Testing a 2-RDM bound against second-order perturbation theory: the π electrons of cyclopentadienone

Cyclopentadienone (C₅H₄O, SMILES O=C1C=CC=C1, with its heavy atoms numbered from the left). Bond lengths in Å: O–C2 1.20; C3–C4, C5–C6 1.33. We keep 6 electrons in 6 localized RHF/6-31G orbitals, and freeze the other 36. Filled in the mean field: 1 = π(O–C2), 2 = π(C3–C4), 3 = π(C5–C6). Empty: 4 = π*(C3–C4), 5 = π*(C5–C6), 6 = π*(O–C2).

H = Σ h_pq E_pq + ½ Σ (pq|rs)(E_pq E_rs − δ_qr E_ps), where E_pq = a_p†a_q + b_p†b_q, and a and b annihilate up and down electrons. Our bounds are for this finite model, defined by these rounded integrals, with h_pq = h_qp, (pq|rs) = (qp|rs) = (rs|pq) and all others zero. Repulsion integrals under 10 were replaced by their mean field. All energies are in millihartree.
h11 = −1928, h22 = −1759, h33 = −1759, h44 = −1448, h55 = −1448, h66 = −1597, h12 = −56, h13 = −56, h14 = 8, h15 = −8, h16 = 70, h23 = −77, h24 = −22, h25 = −7, h26 = 25, h34 = 7, h35 = 22, h36 = 25, h45 = 102, h46 = 77, h56 = −77
(11|11) = 559, (11|22) = 211, (11|33) = 211, (11|44) = 212, (11|55) = 212, (11|66) = 517, (22|22) = 442, (22|33) = 238, (22|44) = 456, (22|55) = 241, (22|66) = 248, (33|33) = 442, (33|44) = 241, (33|55) = 456, (33|66) = 248, (44|44) = 496, (44|55) = 249, (44|66) = 246, (55|55) = 496, (55|66) = 246, (66|66) = 557
(16|16) = 157, (24|24) = 135, (26|26) = 12, (35|35) = 135, (36|36) = 12
(11|12) = 13, (11|13) = 13, (11|14) = −42, (11|15) = 42, (11|16) = 91, (11|24) = 31, (11|26) = −34, (11|35) = −31, (11|36) = −34, (11|45) = −13, (11|46) = −17, (11|56) = 17, (22|14) = 26, (22|16) = −40, (22|25) = −28, (22|26) = 30, (22|34) = −27, (22|35) = 20, (22|46) = 13, (33|15) = −26, (33|16) = −40, (33|24) = −20, (33|25) = 27, (33|34) = 28, (33|36) = 30, (33|56) = −13, (44|14) = 29, (44|16) = −36, (44|25) = −31, (44|26) = 33, (44|34) = −30, (44|35) = 27, (44|45) = 10, (44|46) = 13, (55|15) = −29, (55|16) = −36, (55|24) = −27, (55|25) = 30, (55|34) = 31, (55|36) = 33, (55|45) = 10, (55|56) = −13, (66|12) = 22, (66|13) = 22, (66|14) = −31, (66|15) = 31, (66|24) = 40, (66|26) = −40, (66|35) = −40, (66|36) = −40, (66|45) = −14
(12|16) = −13, (12|24) = 17, (13|16) = −13, (13|35) = −17, (14|16) = −20, (15|16) = 20, (16|46) = −19, (16|56) = 19, (23|24) = −18, (23|35) = 18, (24|35) = −16, (24|36) = −11, (24|45) = −22, (24|46) = 20, (26|35) = 11, (35|45) = 22, (35|56) = 20

To see why a bound on the energy E of the lowest singlet is loose, we weaken the correlation. Let F = Σ ε_p n_p, where ε is the diagonal of the Fock matrix, and replace H by F + λ(H − F). Does the bound get the energy right to second order in λ, and which conditions make it do so? The variational 2-RDM (two-electron reduced density matrix) lower bound, or bootstrap, is a semidefinite program. Its unknowns are the one- and two-body moments (expectation values), and it minimizes ⟨H⟩ under conditions that the true state meets. The moments that it finds, the minimizer, need not be those of any state. They can be taken real, and averaged over spin rotations. We start with the sum rules ⟨N⟩ = 6, ⟨E_pq N⟩ = 6⟨E_pq⟩ and ⟨S²⟩ = 0, and with ⟨O†O⟩ ≥ 0 for every O that removes two electrons (the P condition), adds two (Q) or moves one (G). At each step we try further conditions, shortlist them by their results, and from that list keep the cheapest that gains at least half as much as the best, as λ → 0 when we aim at weak coupling and otherwise at λ = 1.

For orbital 1, say, α1 = a1†a1, β1 = b1†b1, α1′ = 1 − α1, n1 = E11, m1 = 2 − n1, and S1 is its spin. A configuration lists the number of electrons in each orbital. The upper bound comes from a trial state, here the lowest singlet eigenvector, at −6899.086. Its main configurations, with their weights rounded down, are 222000 87.2%, 202200 3.6%, 220020 3.6%, 022002 3.1%, 022101 0.29%, 022011 0.29%. Numbers are computed in floating point unless they are called proved. Proved bounds are rounded outwards. Unproved energies and gains can be off by 1 in their last digit, as we round them so that they add up. Working uses the printed numbers, an expectation value given without working uses the unrounded moments, and a 0 may be a small number rounded.

The ε_p = h_pp + Σ_i [2(pp|ii) − (pi|pi)], summed over filled i, are −525, −419, −419, 235, 235 and 248. The mean-field determinant has ⟨H⟩ = −6809.
Second-order perturbation theory lowers the energy by λ² times the sum over excitations of a squared matrix element divided by the rise in F. That is 157²/1546 ≈ 15.94 for 11→66, 135²/1308 ≈ 13.93 for 22→44, 135²/1308 ≈ 13.93 for 33→55, 4·16²/1308 ≈ 0.78 for 23→45, 2·20²/1533 ≈ 0.52 for 11→46, 2·20²/1533 ≈ 0.52 for 11→56, 4·11²/1321 ≈ 0.37 for 23→46, 4·11²/1321 ≈ 0.37 for 23→56 and 0.23 for the rest, which add up to 46.59.

At λ = 1, ½ and ¼, the lowest singlet's energy less the determinant's, divided by λ², is −90.086, −60.853 and −52.703. The gaps that P, Q and G leave, divided by λ², are 4.344, 1.123 and 0.915. Their limit as λ → 0 comes from another semidefinite program, for the first- and second-order changes in the moments, and is 0.895. It isn't zero, so P, Q and G get even the second-order energy wrong.

Step 1. We aim at weak coupling, and look at λ = ¼, with the lowest eigenvector there as the trial state. We show a few of the moments, rounded, in units of 10⁻⁵. We mostly pick ones that differ a lot from the trial state's, or that a test below depends on.
moment | meaning | trial state | minimizer
m1m2 | holes in π(O–C2) times holes in π(C3–C4) | 0 | 46
m1m3 | holes in π(O–C2) times holes in π(C5–C6) | 0 | 46
m1n4 | holes in π(O–C2) times electrons in π*(C3–C4) | 7 | 52
n4n6 | electrons in π*(C3–C4) times electrons in π*(O–C2) | 6 | 51
n5n6 | electrons in π*(C5–C6) times electrons in π*(O–C2) | 6 | 51
E42E63 | electrons from π(C3–C4) to π*(C3–C4) and from π(C5–C6) to π*(O–C2) | 880 | 1701
E62E53 | electrons from π(C3–C4) to π*(O–C2) and from π(C5–C6) to π*(C5–C6) | −880 | −1701
Against the trial state, the minimizer changes the terms of H that move no electrons by +0.057. Among the others, it saves most on moving two electrons from π(C3–C4) and π(C5–C6) to π*(C3–C4) and π*(O–C2) (−0.045), then two electrons from π(C3–C4) and π(C5–C6) to π*(C5–C6) and π*(O–C2) (−0.045).
With K = n4 + n5 + n6 electrons excited, ⟨K(K − 1)⟩/⟨K⟩ would be 1 for double excitations alone. It is 1.00 in the trial state and 1.45 in the minimizer, whose excitations come in larger bunches.

To leading order, a double excitation's probability is the square of its amplitude, the moment that moves two electrons from given filled to given empty spin orbitals. So the sum of those squares, divided by half the number of excited electrons, should be at most 1 to that order. It is 0.997 in the trial state and 1.029 in the minimizer, which gets more amplitude than it pays for in excited electrons.

To find the numbered tests, we scan thousands of simple inequalities at the minimizer, and pick a few that it breaks, favouring short ones with a large estimated gain.

Erdahl's T2 condition is ⟨O†O + OO†⟩ ≥ 0 for any sum O of products of a creator followed by two annihilators. The three-body terms cancel.
(1) This tests the amplitude for moving an electron from π*(C3–C4) to π*(C5–C6) with the T2 operators u = E46a1, v = E56a1 and w = E23a1, writing (u,v) for ⟨u†v + vu†⟩.
(u,u) = ⟨n6 + ½ m1n4 − ½ m1n6 − ½ n4n6 − 2 S4·S6⟩ = 175 + ½(52) − ½(347) − ½(51) − 2(−3) = 8
(v,v) = ⟨n6 + ½ m1n5 − ½ m1n6 − ½ n5n6 − 2 S5·S6⟩ = 175 + ½(52) − ½(347) − ½(51) − 2(−3) = 8
(w,w) = ⟨m2 − ½ m1m2 + ½ m1m3 − ½ m2m3 − 2 S2·S3⟩ = 184 − ½(46) + ½(46) − ½(40) − 2(−2) = 168
(u,v) = ⟨½ E54m1 + E64E56⟩ = ½(−7) + (−13) = −16.5
(u,w) = ⟨E23E64⟩ = 33
(v,w) = ⟨E23E65⟩ = −7
For O = 7u + 6v − w, (O,O) = 49(8) + 36(8) + 168 + 84(−16.5) − 14(33) − 12(−7) = −916, which is impossible. The trial state gives 272.

T1 is like T2, but for products of three annihilators. T2′ extends T2 by letting each of its two squares add its own single annihilators, on any of the same orbitals, to O. Braces limit O to some orbitals. Three sets in braces give the orbitals for each of O's three factors. Doublet or quartet limits O to that spin.
A condition's cost is its number of Lagrange multipliers: one for an equation or inequality, and r(r + 1)/2 for each spin block with r rows, which makes 2034 for P, Q and G.
Several candidates are chosen in advance, with each factor on all the filled or all the empty orbitals. They include two blocks of T2′ that we already expect, together, to get the second order right. To search for good orbitals for another condition, we estimate the gains of many choices at the λ that we look at, solve with up to three of the most promising, and list the best at that λ. Other candidates may just take the orbitals of a numbered test. In all we solve with 19 conditions, and list 12.
condition | cost | gap/λ² at 1 | at ½ | at ¼ | as λ → 0
(1) with any coefficients | 6 | 4.344 | 1.108 | 0.908 | 0.893
quartet T1 | 210 | 2.735 | 0.830 | 0.638 | 0.568
T2′ on {2,3}†{4,6}{4,5,6} | 372 | 4.344 | 0.988 | 0.665 | 0.567
T1 on {1,2,3}{4,5,6}{4,5,6} | 423 | 3.119 | 0.846 | 0.701 | 0.639
T1 on {1,2,3}{1,2,3}{4,5,6} | 423 | 3.007 | 0.889 | 0.732 | 0.635
T2 on {4,5,6}†{1,2,3}{1,2,3} | 423 | 4.344 | 1.123 | 0.915 | 0.895
T2′ on {1,2,3}†{4,5,6}{4,5,6} | 825 | 3.948 | 0.795 | 0.325 | 0.007
T2′ on {4,5,6}†{1,2,3}{1,2,3} | 825 | 3.965 | 0.682 | 0.259 | 0.000
T2′ on {2,3,4}†{4,6}{2,4,5,6} | 1201 | 4.221 | 0.902 | 0.622 | 0.563
quartet T2 on {2,3,4,5,6} | 1275 | 2.360 | 0.443 | 0.203 | 0.099
T2 on {2,4,6}†{2,6}{1,3,4,5} | 1476 | 4.101 | 0.924 | 0.647 | 0.593
T2′ on {1,2,3}†{4,5,6}{4,5,6} plus T2′ on {4,5,6}†{1,2,3}{1,2,3} | 1650 | 3.644 | 0.583 | 0.214 | 0.000
The cheapest that gets the second order right, to these digits, is T2′ on {4,5,6}†{1,2,3}{1,2,3}. We keep T2′ on {4,5,6}†{1,2,3}{1,2,3}.

Step 2. We aim at full strength, and look at λ = 1. The unit is now 10⁻⁴.
moment | meaning | trial state | minimizer
m1n4 | holes in π(O–C2) times electrons in π*(C3–C4) | 133 | 395
m1n5 | holes in π(O–C2) times electrons in π*(C5–C6) | 133 | 395
m2n5 | holes in π(C3–C4) times electrons in π*(C5–C6) | 126 | 431
n4n5 | electrons in π*(C3–C4) times electrons in π*(C5–C6) | 103 | 411
E32 | an electron from π(C3–C4) to π(C5–C6) | 181 | 275
Against the trial state, the minimizer changes the terms of H that move no electrons by +13.16. Among the others, it saves most on moving an electron from π(C3–C4) to π(C5–C6) (−1.44), then an electron from π*(C3–C4) to π*(O–C2) (−1.37), then an electron from π*(C5–C6) to π*(O–C2) (−1.37).
⟨K(K − 1)⟩/⟨K⟩ is 1.58, against 1.13 in the trial state.

(2) This tests the amplitude for moving an electron from π*(C3–C4) to π*(C5–C6) with the T1 operators u = a1a4a6 and v = a1a5a6.
(u,u) = ⟨α1α4α6 + α1′α4′α6′⟩ = ⟨½ m1 − ¼ m1n4 − ¼ m1n6 + ¼ n4n6 + ⅓ S1·S4 + ⅓ S1·S6 + ⅓ S4·S6⟩ = ½(926) − ¼(395) − ¼(1647) + ¼(340) + ⅓(−9) + ⅓(−10) + ⅓(−40) ≈ 17.8
(v,v) = ⟨α1α5α6 + α1′α5′α6′⟩ = ⟨½ m1 − ¼ m1n5 − ¼ m1n6 + ¼ n5n6 + ⅓ S1·S5 + ⅓ S1·S6 + ⅓ S5·S6⟩ = ½(926) − ¼(395) − ¼(1647) + ¼(340) + ⅓(−9) + ⅓(−10) + ⅓(−40) ≈ 17.8
(u,v) = ⟨−a5†a4α1′ + a5†a4α6⟩ = ⟨−⅙ E54m1 + ⅙ E54n6 − ⅙ E51E14 − ⅙ E64E56⟩ = −⅙(39) + ⅙(102) − ⅙(−49) − ⅙(−197) = 51.5
For O = u − v, (O,O) = 17.8 + 17.8 − 2(51.5) ≈ −67, which is impossible. The trial state gives 2.1.

We solve with 12 conditions, and list 7.
condition | cost | gap/λ² at 1 | at ½ | at ¼ | as λ → 0
(2) alone | 1 | 3.802 | 0.680 | 0.257 | 0.000
T1 on {1,2,3}{1,2,3}{4,5,6} | 423 | 2.979 | 0.518 | 0.198 | 0.000
T1 on {1,2,3}{4,5,6}{4,5,6} | 423 | 3.049 | 0.498 | 0.190 | 0.000
T2′ on {1,2,3}†{4,5,6}{4,5,6} | 825 | 3.644 | 0.583 | 0.214 | 0.000
quartet T2 on {2,3,4,5,6} | 1275 | 2.291 | 0.346 | 0.122 | 0.000
T2 on {2,3,4,5} | 2380 | 3.277 | 0.574 | 0.214 | 0.000
all of T1 | 2695 | 0.956 | 0.159 | 0.060 | 0.000
We keep quartet T2 on {2,3,4,5,6}.

In one more step we find no promising test that differs much from the earlier ones. We solve with 9 conditions, but the one that we would keep narrows the gap at λ = 1 by only 7%. We stop without it.

At λ = 1 the gap is now 2.291, and the error in the second-order energy has gone from 0.895 to 0.000. Leaving out each addition in turn would lose 0.069 and 1.674 at λ = 1. For comparison, P, Q and G would leave 0.973 with all of T1 at a cost of 2695, or 0.125 with all of T2′ at a cost of 30201.

For the conditions that we kept, the Lagrange multipliers write H as a constant plus terms with nonnegative expectation values (a sum-of-squares certificate, too long to print). Rounding them and the trial state, checking in exact arithmetic and rounding the result outwards proves −6901.378 ≤ E ≤ −6899.086.
Evaluating the certificate in the trial state shows where the remaining gap is, rounded so as to add up: 0.272 in P, 0.184 in Q, 1.208 in G, 0.176 in T2′ on {4,5,6}†{1,2,3}{1,2,3} and 0.451 in quartet T2 on {2,3,4,5,6}.